Proving the ground-state spin of a seven-site cluster with 11 bonds as the repulsion varies

The seven sites have one orbital each, and the 11 bonds are 1–2–3–4–5–6, 1–5, 1–6, 3–5, 3–6, 3–7 and 5–7. The Hamiltonian is H = −t Σ hᵢⱼ + Σ εᵢnᵢ + U Σ nᵢ↑nᵢ↓, where hᵢⱼ = Σσ (c†ᵢσ cⱼσ + h.c.) hops along a bond. Here t = 1, so energies are in units of t. The site energy εᵢ is −2 on sites 4 and 7, and 0 elsewhere.

E(S) is the finite model's lowest energy with four electrons and total spin S. Which spin is lowest at each point of 0.25 ≤ U ≤ 1.5?

Lower bounds are rounded down, intervals where the spin is proved are rounded inwards, and those that contain a crossing outwards. Percentages come from the printed intervals.

The one-electron levels are −4.027, −2, −1.637, −0.296, 0.325, 1.428 and 2.207, so four free electrons close a shell below a gap of 0.363. Values on a grid prove nothing in between, but each E is a minimum of functions linear in U, and so is concave. It therefore lies above the chord through any two lower bounds, between their points, and below the straight line ⟨H(U)⟩ of any one trial state, whose slope is that state's number of doubly occupied sites. The lower bounds below come from verified Cholesky factorizations (the numbers of multiplets are 196 for S = 0 and 210 for S = 1; 0.2 s in all), and the lines from the lowest state at each point, rounded upwards.

U | E(0) ≥ | line above E(0) | E(1) ≥ | line above E(1) | other spins ≥
0.25 | −11.7872 | −12.0438 + 1.0268U | −11.5679 | −11.6872 + 0.4779U | −7.9603
0.71 | −11.3589 | −11.9378 + 0.8156U | −11.3590 | −11.6647 + 0.4308U | −7.9603
0.72 | −11.3508 | −11.9337 + 0.8097U | −11.3547 | −11.664 + 0.4298U | −7.9603
0.8 | −11.2879 | −11.8972 + 0.7618U | −11.3206 | −11.6579 + 0.4219U | −7.9603
1.5 | −10.8875 | −11.5248 + 0.425U | −11.0486 | −11.5834 + 0.3566U | −7.9603

The lines above E(1) from U = 0.8 and 1.5 meet at U ≈ 1.1409, at a height of −11.1766. The nearest rival chord, under E(0), is at −11.0929 there and clears both ends too, so S = 1 on that whole interval. The points were chosen one at a time, each near the middle of a long stretch that was still open. Using every interval's chords and the lines from its two ends, they decide this much:

point added | proved | share of the range left open
0.25 and 1.5 | S = 0 on (0.25, 0.6); S = 1 on (1.06, 1.5) | 37%
0.8 | S = 0 on (0.25, 0.694); S = 1 on (0.734, 1.5) | 3.2%
0.72 | S = 0 on (0.25, 0.7088); S = 1 on (0.7125, 1.5) | 0.30%
0.71 | S = 0 on (0.25, 0.7092); S = 1 on (0.7102, 1.5) | 0.080%

The singlet and the triplet cross somewhere in 0.7092 ≤ U ≤ 0.7102. At U = 0.71 their lines' slopes are 0.8156 and 0.4308, so raising U favours the triplet.